84 electrons with spin and two valleys in a two-dimensional parabolic dot

N = 84 electrons with spin and two valleys have H = Σ½(pᵢ² + rᵢ²) + ΣV(rᵢⱼ) on ℝ², in oscillator units, with V = 0.25/r for each of 3486 pair distances r. E is the ground-state energy.

Bounds are rounded outwards (lower ones down, upper ones up), and the constants in the Onsager bound in the safe direction. Gaps come from the printed numbers.

Filling shells gives 4 × 1 + 8 × 2 + 12 × 3 + 16 × 4 + 20 × 5 + 24 × 6 = 364 for V = 0, of which 363 is internal. Keeping fractions x of the internal kinetic energy and y of the trap leaves 363√(xy).

Tangent: convexity in r² gives 1/r ≥ 3/(2 × 3.5) − r²/(2 × 3.5³). Over 3486 pairs that uses 84 × 0.25/3.5³ = 0.48980 of the trap, so E ≥ 1 + 363√0.51020 + 1307.25/3.5, at least 633.78.

Pairs: give them 0.05 of the kinetic energy and 0.5 of the trap, as 0.1p²/84 + 0.5r²/168 + 0.25/r each. Its levels are certified to be at least 0.1111 if even and 0.1112 if odd, and the Young diagram [4²¹] allows the most even pairs, (3486 − 714)/2 = 1386. So E ≥ 1 + 363√(0.95 × 0.5) + 1386 × 0.1111 + 2100 × 0.1112 ≥ 638.68. Giving them everything, as Hall and Post do, yields 552.79.

Onsager: centre a countercharge 84 on the centre of mass, ρ = 0, with surface density ∝ √(4.4² − ρ²). In the plane its potential is at least 63π(1 − ρ²/38.72)/4.4, and its self-energy is 2116.8π/4.4. Spreading each electron on a sphere of radius 4.4/√252 costs at most √252/4.4. As field energy is positive, ΣV + 0.58087 × ½Σρᵢ² ≥ 0.25 × (2267.087 − 303.059) up to rounding, so E ≥ 1 + 363√0.41913 + 491.007, at least 727.01.

From above, take the closed-shell determinant at internal frequency Ω. By relative quanta q, with 1/r in units of √(πΩ/2):
q | pairs | ⟨1/r⟩ | product
0 | 37485/128 | 1 | 292.852
1 | 41685/64 | 1/2 | 325.664
2 | 54243/128 | 1/2 | 211.887
3 | 10605/16 | 3/8 | 248.555
4 | 22365/64 | 3/8 | 131.045
5 | 15015/32 | 5/16 | 146.631
6 | 13671/64 | 5/16 | 66.753
7 | 3885/16 | 35/128 | 66.394
8 | 11529/128 | 35/128 | 24.629
9 | 4725/64 | 63/256 | 18.169
10 | 2079/128 | 63/256 | 3.997
The sum is 1536.576, so the energy is 1 + 181.5(Ω + 1/Ω) + 481.453√Ω, and Ω = 0.61 gives E ≤ 785.29.

Relative to the shift 785.29 − 364, the gaps are 36% for the tangent, 35% for pairs and 14% for Onsager, so 727.01 ≤ E ≤ 785.29.

For other N:
N | free | tangent point | tangent bound | radius | Onsager | Ω | upper
42 | 130 | 2.9 | 209.68 | 3.65 | 229.93 | 0.65 | 254.68
83 | 358 | 3.5 | 622.06 | 4.4 | 712.96 | 0.61 | 770.41
85 | 371 | 3.5 | 646.27 | 4.4 | 741.78 | 0.61 | 800.94
168 | 1032 | 4.25 | 1932.59 | 5.35 | 2302.48 | 0.57 | 2438.82